A particle in an undecomino

A B · · ·
C D E F G
H I J K ·

A to K are unit squares. Bound the lowest eigenvalue λ of the continuum −∇² in the lettered region, with ψ = 0 on its walls. Then bound the probabilities of some well-occupied squares.

Bounds, including those on probabilities, are rounded outwards (lower ones down, upper ones up). Gaps and the probabilities' ranges come from the printed bounds.

Enlarging the region lowers λ, so the enclosing 5×3 box gives λ ≥ π²(1/25 + 1/9) ≥ 1.491. Rounding it into a disc of the same area 11 also lowers it (Faber–Krahn), so λ ≥ 2.4048²π/11 ≥ 1.651. Along a wall-to-wall chord of length ℓ, the kinetic energy is at least π²/ℓ² per unit probability. Summed over the axis-parallel chords through a point, 1/ℓ² is 1/25 + 1/9 = 34/225 in C and D; 1/16 + 1/9 = 25/144 in H and I; 1/25 + 1/4 = 29/100 in E and F; 1/16 + 1/4 = 5/16 in J and K; 1/9 + 1/4 = 13/36 in A and B; 1/25 + 1 = 26/25 in G. So λ ≥ 34π²/225 ≥ 1.491.

The inscribed 4×2 rectangle CDEFHIJK gives λ ≤ 5π²/16 ≤ 3.085. A better trial state mixes the normalized ground states of two rectangles, each extended by zero: u₁ on CDEFHIJK (4×2, level 3.085) and u₂ on ABCDHI (2×3, level 3.565). Where they overlap, (∫uᵢuⱼ, ∫∇uᵢ·∇uⱼ) is (0.486, 0.834) for u₁u₂. These are rounded to the safe side, and ψ = 5u₁ + 3u₂ has ∫ψ² ≥ 48.58 and ∫|∇ψ|² ≤ 134.23, so λ ≤ 2.764.

Hersch's method gives each shared edge its own number p, and adds p∫ψ² over that edge to the energy on one side and −p∫ψ² on the other, which changes nothing in total. Each square then separates into intervals with these Robin coefficients at their ends (∞ at walls), and λ is at least the lowest square's level. The table gives each interval's two coefficients and its ground state, with rounded constants and coordinates measured within the square, and adds up the exact levels, each rounded down.

square | x ends: ground state | y ends: ground state | level ≥
A | (∞, −0.46): sin(1.21x) | (−0.65, ∞): sin(0.990(1−y)) | 1.455 + 0.979 = 2.434
B | (0.46, ∞): sin(1.82(1−x)) | (−1.28, ∞): sinh(0.943(1−y)) | 3.307 − 0.889 = 2.418
C | (∞, −0.5): sin(1.17x) | (0.51, 0.65): cos(1.03y − 0.46) | 1.358 + 1.052 = 2.410
D | (0.5, 0.72): cos(1.05x − 0.45) | (0.37, 1.28): cos(1.15y − 0.31) | 1.097 + 1.322 = 2.419
E | (−0.72, 0.87): sinh(0.674(1−x) + 1.0) | (0.21, ∞): sin(1.69(1−y)) | −0.455 + 2.870 = 2.415
F | (−0.87, 2.75): sinh(0.564(1−x) + 0.21) | (0.14, ∞): sin(1.66(1−y)) | −0.318 + 2.739 = 2.421
G | (−2.75, ∞): sinh(2.73(1−x)) | (∞, ∞): sin(πy) | −7.435 + 9.869 = 2.434
H | (∞, −0.61): sin(1.04x) | (∞, −0.51): sin(1.15y) | 1.082 + 1.333 = 2.415
I | (0.61, 0.23): cos(0.870x − 0.61) | (∞, −0.37): sin(1.29y) | 0.756 + 1.668 = 2.424
J | (−0.23, 0.92): cos(0.622x + 0.35) | (∞, −0.21): sin(1.42y) | 0.387 + 2.028 = 2.415
K | (−0.92, ∞): sin(0.486(1−x)) | (∞, −0.14): sin(1.48y) | 0.236 + 2.179 = 2.415

Hence λ ≥ 2.410, set by C. Subdividing tightens this. Each row below uses the optimal p on its grid for the lower bound, and Rayleigh–Ritz with piecewise biquadratic functions for the upper one. Graded parts grow as 1:3:5:… from both ends.

parts per side | numbers p | functions | lower | upper | gap/upper | time
1 | 14 | 29 | 2.419 | 2.560 | 5.5% | 8 ms
2 equal | 72 | 145 | 2.472 | 2.541 | 2.7% | 20 ms
4 equal | 320 | 641 | 2.504 | 2.535 | 1.2% | 30 ms
8 equal | 1344 | 2689 | 2.519 | 2.533 | 0.55% | 0.1 s
8 graded | 1344 | 2689 | 2.5245 | 2.5318 | 0.29% | 0.1 s
16 graded | 5504 | 11009 | 2.5294 | 2.5316 | 0.087% | 0.6 s

The certificate's 2.410 closes 86% of the gap between Faber–Krahn's 1.651 and the upper bound 2.5316.

Add a potential ±v where the ground state has probability P. As a trial state it gives λ(±v) ≤ λ ± vP, so with λ ≤ 2.5316, Hersch's lower bounds on λ(+v) and λ(−v) confine P.

place | v | λ(+v) ≥ | λ(−v) ≥ | proved range of P | best trial state
D | 0.5 | 2.6801 | 2.3633 | 29.7% to 33.7% | 31.6%
I | 0.5 | 2.6064 | 2.4420 | 14.9% to 18.0% | 16.5%
C | 0.5 | 2.5871 | 2.4602 | 11.1% to 14.3% | 12.7%
E | 0.5 | 2.5851 | 2.4620 | 10.7% to 14.0% | 12.2%